Moment hierarchy for the mixed-spin (1, 3/2) Heisenberg model on the pendant-spin triangular lattice, J = (−1, 0.6)

Spins 1 (A sites) and 3/2 (B sites) sit on the infinite triangular lattice with one extra site hanging from every site. Its 2D cell has two sites (A, B), and A(1,0) is A shifted by (1,0) cells. Each cell's four bonds form two symmetry classes:
class 1, J₁ = −1: A–A(1,0), A–A(0,1), A–A(1,−1) (making a connected net)
class 2, J₂ = 0.6: A–B (to the pendant sites, making dimers)
H = Σ J Sᵢ·Sⱼ counts each bond once, with ħ = 1. Bound the ground-state energy per site, e.

Bounds and proved ranges are rounded outwards (lower ends down, upper ends up), and a tiny safety margin can shift even round values. Gaps and percentages come from the printed numbers.

Let c₁, c₂ be the means of ⟨S·S⟩ over each class. Then e = −1.5 c₁ + 0.3 c₂. Adding angular momenta shows −c₁ ≥ −1 on a bond and c₂ ≥ −5/2 on a bond. Multiplying by 1.5 and 0.3 and summing gives e ≥ −2.2500.

Any state bounds e from above. These repeat a unit along the given cell vectors, perhaps with commuting or disjoint gates on top, so that interval arithmetic can evaluate them on the infinite lattice.
optimized unit | repeated by | e ≤
two unentangled spins | (1,0) (0,1) | −1.95 + 10⁻⁶
two spins with 4 commuting gates exp(−iθSᶻSᶻ), one a bond, in local axes | (1,0) (0,1) | −1.9889
one 8-site cluster | (2,−2) (1,1) | −1.9917
one 8-site cluster joined by one 3-site gate | (2,0) (0,2) | −1.9917

The matrix ⟨P†Q⟩ over any list of operators is positive semidefinite in every state. A ground state averaged over symmetries keeps its energy, so entries can be equated under translations and 12 point operations, and many vanish or coincide by spin symmetries and time reversal. Optimizing over the remaining entries, or moments, is a semidefinite program, whose dual certificate is verified in interval arithmetic. Lists are centred on A and B, with 1 included, and reach is the sum of an operator's sites' distances from the centre, in bonds. For example, with A, A(1,0), B as sites 0 to 2, the matrix's real part, summed over components, includes
P \ Q | S₀ | S₁ | S₂ | iS₀×S₁ | iS₀×S₂
S₀ | 2 | c₁ | c₂ | −c₁ | −c₂
S₁ | c₁ | 2 | ⟨S₁·S₂⟩ | c₁ | 0
S₂ | c₂ | ⟨S₁·S₂⟩ | 15/4 | 0 | c₂
iS₀×S₁ | −c₁ | c₁ | 0 | 4 − c₁ − ⟨(S₀·S₁)²⟩ | 2⟨S₁·S₂⟩ − Re⟨(S₀·S₁)(S₀·S₂)⟩
iS₀×S₂ | −c₂ | 0 | c₂ | 2⟨S₁·S₂⟩ − Re⟨(S₀·S₁)(S₀·S₂)⟩ | 15/2 − c₂ − ⟨(S₀·S₂)²⟩

rung | operators added (how many at each centre) | moments | e ≥ | relative gap to −1.9917 | uncertified c₁, c₂ | seconds
1 | Sᵢ to reach 1 (8+2) | 5 | −3.8216 | 92% | 2.00, −2.74 | <0.1
2 | Sᵢ to reach 3 (56+26) | 35 | −3.8216 | 92% | 2.00, −2.74 | <0.1
3 | Sᵢ·Sⱼ on bonds to reach 7 (169+91) | 179 | −3.8216 | 92% | 2.00, −2.74 | 0.4
4 | Sᵢ×Sⱼ on bonds to reach 5 (91+37) | 320 | −2.0525 | 3.1% | 0.98, −1.93 | 1
5 | rank-2 SᵢSⱼ on bonds to reach 6 (109+49) | 349 | −2.0525 | 3.1% | 0.98, −1.93 | 1
6 | products of spins two steps apart to reach 3 (207+18) | 1179 | −2.0173 | 1.3% | 0.98, −1.84 | 5
7 | three-spin products to reach 2 (84+0) | 1326 | −2.0144 | 1.1% | 0.98, −1.83 | 6
8 | Sᵢ to reach 5 (152+98); Sᵢ·Sⱼ on bonds to reach 11 (397+271); Sᵢ×Sⱼ on bonds to reach 6 (109+49); rank-2 SᵢSⱼ on bonds to reach 12 (433+301); three-spin products to reach 3 (204+24) | 4293 | −2.0100 | 0.92% | 0.98, −1.81 | 100
Rank 2 is the symmetric traceless part of the tensor product, and pairs two steps apart get all three products. Three-spin products live on connected triples, as Sᵢ(Sⱼ·Sₖ) and Sᵢ·(Sⱼ×Sₖ). The levels of a bond require −c₁ ≥ −1, but rungs 1, 2 and 3 have −2.00, −2.00 and −2.00. Rung 4 has −0.98.

Starting from rung 7's −2.0144, each group of operators is either dropped or extended by one shell, and the extensions' gains were used to choose rung 8:
operators | e ≥ if dropped | next reach (how many) | moments | e ≥ if extended
Sᵢ | −2.0234 | 4 (98+56) | 1544 | −2.0127
Sᵢ·Sⱼ on bonds | −2.0151 | 8 (193+109) | 1376 | −2.0144
Sᵢ×Sⱼ on bonds | −2.0223 | 6 (109+49) | 1326 | −2.0144
rank-2 SᵢSⱼ on bonds | −2.0144 | 7 (169+91) | 1587 | −2.0144
products of spins two steps apart | −2.0200 | 4 (441+99) | 2030 | −2.0123
three-spin products | −2.0173 | 3 (204+24) | 1862 | −2.0128
Dropping Sᵢ costs most, 0.009 or 40% of that rung's gap. Of the extensions that were run, that of products of spins two steps apart gains most, 0.0021 or 9.3% of that rung's gap.

Rung 8 raises the −2.2500 worked out above to −2.0100, with a separate certificate that isn't printed. So −2.0100 ≤ e ≤ −1.9917, which is 0.0417 to 0.0600 below the unentangled state's −1.95. Quantum Monte Carlo on 968 sites at temperature 1/20 gives an uncertified −2.0000 ± 0.0004, 55% of the way from the lower bound to the upper. Minimizing and maximizing a mean under rung 7 and e ≤ −1.9917 bounds it too.
symmetry-averaged mean | rung 8, uncertified | best trial state | proved range
c₁ | 0.977 | 0.976 | ≥ 0.930
c₂ | −1.813 | −1.758 | −1.985 to −1.646
S·S on A–B(1,0) (2 steps) | −1.548 | not run | −1.617 to −1.447
S·S on A–A(1,1) (2 steps) | 0.969 | not run | ≥ 0.892
S·S on A–B(1,1) (3 steps) | −1.508 | not run | −1.624 to −1.359
S·S on A–B(2,0) (3 steps) | −1.502 | not run | −1.626 to −1.331
S·S on A–B(2,1) (4 steps) | −1.492 | not run | not run

At other values of J₂, rung 7 and a state with commuting gates, its repeating unit and angles chosen afresh for each row, give these bounds, beside the rung's uncertified means:
J₂ | e ≥ | e ≤ | relative gap | c₁ | c₂ | S·S on A–B(1,0)
0 | −1.5001 | −1.4999 | 0.013% | 1.00 | −0.19 | −0.19
0.2 | −1.6630 | −1.6547 | 0.50% | 1.00 | −1.68 | −1.58
0.4 | −1.8350 | −1.8181 | 0.93% | 0.99 | −1.76 | −1.57
0.8 | −2.2002 | −2.1661 | 1.6% | 0.96 | −1.89 | −1.54
1 | −2.3913 | −2.3488 | 1.8% | 0.95 | −1.94 | −1.52
1.4 | −2.7874 | −2.7277 | 2.2% | 0.91 | −2.02 | −1.47